Ising frustrated two-leg ladder, with J₁, J₂, J₃ and h

Each cell of an infinite frustrated two-leg ladder has spins a and b, each ±1. A prime marks a spin of the previous cell. The energy is the sum over cells of w = J₁ab + J₂(aa′ + bb′) + J₃(ab′ + ba′) − h(a + b). Bound the least energy per cell, E₀, over all sequences, for (J₁, J₂, J₃, h) = (−4, 3, 1, 4), (−1, 5, −3, 9) and (1, −1, 3, 11).

Write a cell (a, b) as U = ++, X = +−, Y = −+ or D = −−. A sequence is a walk v → v′ on 4 states, the last cell, and w(x) is the cost of appending x. For any function u, u(v′) − u(v) telescopes, so E₀ ≥ min [w + u(v′) − u(v)] over all steps. Any cycle's mean cost is an upper bound, and the best u reaches the minimum mean cycle.

For (−4, 3, 1, 4), no step is cheaper than appending U to D, so E₀ ≥ −4 − 6 − 2 − 8 = −20. Howard's policy iteration chooses one step p from each state, at first the cheapest. It keeps the best cycle, reroutes the states that miss it, and solves u(v) = w − (cycle mean) + u(v′) along p. The next round takes the steps of least w + u(v′). The table gives each round's p, after rerouting, and its u.

v | w(U) | w(X) | w(Y) | w(D) | p₁ | u₁ | p₂ | u₂
U | −4 | 4 | 4 | −4 | U | 0 | D | 0
X | −12 | 8 | 0 | 4 | U | −8 | U | 0
Y | −12 | 0 | 8 | 4 | U | −8 | U | 0
D | −20 | 4 | 4 | 12 | U | −16 | U | −8

Gaps are relative to the full range of the energy per cell, from the minimum to the maximum mean cycle, 24.
Round 1: repeating (U) gives E₀ ≤ −4. The worst step, U → D, gives E₀ ≥ −4 − 16 = −20, a gap of 67%.
Round 2: repeating (DU) gives E₀ ≤ −12. Take u = u₂. Then no excess Δ = w + u(v′) − u(v) + 12 is negative:

v | u | Δ(U) | Δ(X) | Δ(Y) | Δ(D)
U | 0 | 8 | 16 | 16 | 0
X | 0 | 0 | 20 | 12 | 8
Y | 0 | 0 | 12 | 20 | 8
D | −8 | 0 | 24 | 24 | 24

Δ vanishes along D → U → D, which repeats (UD), so E₀ = J₁ − 2J₂ − 2J₃ = −12. No other cycle ties. A cheapest fault, …(UD) UUD (UD)…, pays 8 on U → U. Now vary h ≥ 0 alone. As E₀ is concave, certificates at the crossings and limits (not shown) prove the whole table.

a ground state | E₀ | range
(UD) | −12 | 0 ≤ h ≤ 8
(U) | 4 − 2h | h ≥ 8

For (−1, 5, −3, 9), no step is cheaper than appending U to D, so E₀ ≥ −1 − 10 + 6 − 18 = −23.

v | w(U) | w(X) | w(Y) | w(D) | p₁ | u₁
U | −15 | 1 | 1 | 13 | U | 0
X | −19 | 17 | −15 | 17 | U | −4
Y | −19 | −15 | 17 | 17 | U | −4
D | −23 | 1 | 1 | 21 | U | −8

Round 1: repeating (U) gives E₀ ≤ −15. Take u = u₁. Then no excess Δ = w + u(v′) − u(v) + 15 is negative:

v | u | Δ(U) | Δ(X) | Δ(Y) | Δ(D)
U | 0 | 0 | 12 | 12 | 20
X | −4 | 0 | 32 | 0 | 28
Y | −4 | 0 | 0 | 32 | 28
D | −8 | 0 | 20 | 20 | 36

Δ vanishes along U → U, which repeats (U), so E₀ = J₁ + 2J₂ + 2J₃ − 2h = −15. The only other such cycle, (XY), shares no state with it, so there is no residual entropy. Now vary h ≥ 0 alone.

a ground state | E₀ | range
(XY) | −15 | 0 ≤ h ≤ 9
(U) | 3 − 2h | h ≥ 9

For (1, −1, 3, 11), no step is cheaper than appending U to D, so E₀ ≥ 1 + 2 − 6 − 22 = −25.

v | w(U) | w(X) | w(Y) | w(D) | p₁ | u₁
U | −17 | −1 | −1 | 19 | U | 0
X | −21 | −9 | 7 | 23 | U | −4
Y | −21 | 7 | −9 | 23 | U | −4
D | −25 | −1 | −1 | 27 | U | −8

Round 1: repeating (U) gives E₀ ≤ −17. Take u = u₁. Then no excess Δ = w + u(v′) − u(v) + 17 is negative:

v | u | Δ(U) | Δ(X) | Δ(Y) | Δ(D)
U | 0 | 0 | 12 | 12 | 28
X | −4 | 0 | 8 | 24 | 36
Y | −4 | 0 | 24 | 8 | 36
D | −8 | 0 | 20 | 20 | 44

Δ vanishes along U → U, which repeats (U), so E₀ = J₁ + 2J₂ + 2J₃ − 2h = −17. No other cycle ties. A cheapest fault, …(U) XU (U)…, pays 12 on U → X. Now vary h ≥ 0 alone.

a ground state | E₀ | range
(X) | −9 | 0 ≤ h ≤ 7
(U) | 5 − 2h | h ≥ 7